The Be–Br spin correlation in BeBr from energy bounds alone

BeBr has a bond of 1.98 Å, with z pointing from Be to Br. Ĥ is the Coulomb Hamiltonian of 9 electrons (30 more are frozen) in 8 orbitals: 8σ² 9σ² 4π⁴ 10σ¹ of Hartree–Fock (ROHF) in cc-pVTZ, and the 3 virtual combinations closest to the ANO-RCC-MB space. Its rounded integrals define a finite-basis problem, not the continuum one. Energies are in mEh, with totals counted from E(ROHF) = −2587.131 Eh. The spin-averaged Fock levels are 8σ −1003 (84% on Br), 9σ −505 (85% on Br), 4π −430 (93% on Br), 10σ −135 (99% on Be), 5π 115 (93% on Be) and 11σ 327 (71% on Be). Percentages are uncertified weights of orbitals on atoms and, below, of vectors in excitations i → a of the ROHF determinant (only the largest are listed).

ψ is the lowest of 616 ²A₁ states (in C₂v), and A is the Be–Br spin correlation, the scalar product of the valence spins on the two atoms. Operators are projected on these states. Atomic orbitals are the valence ANO-RCC-MB functions, projected on the active orbitals and Löwdin-orthogonalized. Enclose ⟨A⟩ in ψ from the concavity of the lowest energy of Ĥ + λA, using a sharp floor under the second level and these trial states, found anew at each λ in fixed orbitals: configuration interaction truncated by excitation rank. Bounds are rounded outwards. Widths are taken from the printed bounds; other table entries, intermediate steps and diagnostics use unrounded values.

As exceptions, the worked example's bounds on ⟨A⟩, its δ, each λ* and ratios quoted in the text come from the printed numbers. The Ritz bound U is rounded up, and Temple's L down.

The ROHF value is −0.495. A's spectrum lies between A₋ = −4.5 and A₊ = 0. With ψ as a trial state, the lowest ²A₁ level of Ĥ + λ(A + 0.49) obeys E₀(λ) ≤ E₀(0) + λ(⟨A⟩ + 0.49). So ⟨A⟩ is enclosed by a Ritz bound U ≥ E₀(0) and Temple's L = E − σ²/(β − E) ≤ E₀(±λ), where E and σ are a trial state's mean energy and spread. β is the second level (at λ = 0, 46% 9σ → 10σ) rounded down, and is proved by an untimed Cholesky factorization after lifting the lowest state. λ is in mEh.

CISD (79 functions) has U = −16.81. At λ = 50, L = −25.261 − 40.547²/(195 + 25.261) ≈ −32.73, so ⟨A⟩ ≥ −0.49 + (−32.73 + 16.81)/50 ≈ −0.81. At λ = −100, L = −15.295 − 39.117²/(219 + 15.295) ≈ −21.83, so ⟨A⟩ ≤ −0.49 + (−16.81 + 21.83)/100 ≈ −0.43.
λ | E | σ | β | L | ⟨A⟩
−500 | −99.30 | 75.5 | 94 | −128.83 | ≤ −0.26
−200 | −26.71 | 41.1 | 194 | −34.38 | ≤ −0.40
−100 | −15.30 | 39.1 | 219 | −21.83 | ≤ −0.43
−50 | −13.97 | 38.7 | 228 | −20.18 | ≤ −0.42
−20 | −15.09 | 38.5 | 231 | −21.13 | ≤ −0.27
0 | −16.81 | 38.5 | 229 | −22.84 | –
10 | −18.00 | 38.6 | 227 | −24.08 | ≥ −1.22
20 | −19.42 | 38.8 | 219 | −25.73 | ≥ −0.94
50 | −25.26 | 40.5 | 195 | −32.73 | ≥ −0.81
100 | −41.18 | 51.5 | 150 | −55.08 | ≥ −0.88
200 | −103.24 | 122 | 48 | −202.04 | ≥ −1.42

Summed over excited states, the uncertified curvature −E₀″(0) is χ = 2×0.345²/247 (46% 9σ → 10σ) + 2×0.245²/288 (54% 4π → 5π) + 2×0.166²/392 (66% 10σ → 11σ) + 2×0.209²/536 (76% 9σ → 11σ) + … ≈ 0.00226. If the uncertainty δ = U − L(0) = 6.03 and χ stayed constant, ±λ would give a width of 2δ/λ + χλ, which is least, 0.33, at λ* = √(12.06/0.00226) ≈ 73. Of the actual 0.38, rounding aside, about 51% comes from the errors of L, 42% from curvature and the rest from the error of U.

For each trial space, trying round λ in a range set by λ*, the excitation gap and A's spread, and with the width in units of 0.102, the distance from ROHF's −0.495 to the uncertified true −0.597:
trial | dimension | ms each | δ | λ* | best λ tried | lower | upper | width
ROHF | 1 | <0.1 | 75 | 260 | 100, −200 | −2.4 | A₊ | 24
CIS | 12 | 0.2 | 75 | 260 | 100, −200 | −2.7 | −0.2 | 25
CISD | 79 | 0.4 | 6.0 | 73 | 50, −100 | −0.81 | −0.43 | 3.7
CISDT | 258 | 3 | 0.47 | 20 | ±20 | −0.655 | −0.557 | 0.96
CISDTQ | 478 | 12 | 0.095 | 9.2 | ±10 | −0.619 | −0.577 | 0.41
CISDTQ5 | 588 | 20 | 0.0019 | 1.3 | ±1 | −0.5998 | −0.5937 | 0.060

From CISD to CISDTQ5, δ shrinks 3200-fold and the width 62-fold. The ROHF value, −0.49471, is first excluded by CISDT, and CISDTQ5 proves that correlation in this space lowers ⟨A⟩ by 0.0989 to 0.1051. ⟨A⟩ is negative, as CIS is the first to prove.

Varying Be–Br, with new orbitals but λ kept near its best value above, CISDTQ5 gives:
Be–Br | ROHF value | β − U | δ | λ | lower | upper
1.70 Å | −0.6 | 300 | 0.00095 | ±1 | −0.7216 | −0.7172
1.98 Å | −0.49 | 247 | 0.0019 | ±1 | −0.5998 | −0.5937
2.30 Å | −0.4 | 179 | 0.0014 | ±1 | −0.4792 | −0.4741
2.70 Å | −0.3 | 105 | 0.00031 | ±0.5 | −0.3410 | −0.3384
3.20 Å | −0.21 | 58 | 1.5×10⁻⁵ | ±0.5 | −0.1425 | −0.1412

So ⟨A⟩ rises at each step from 1.70 Å to 3.20 Å.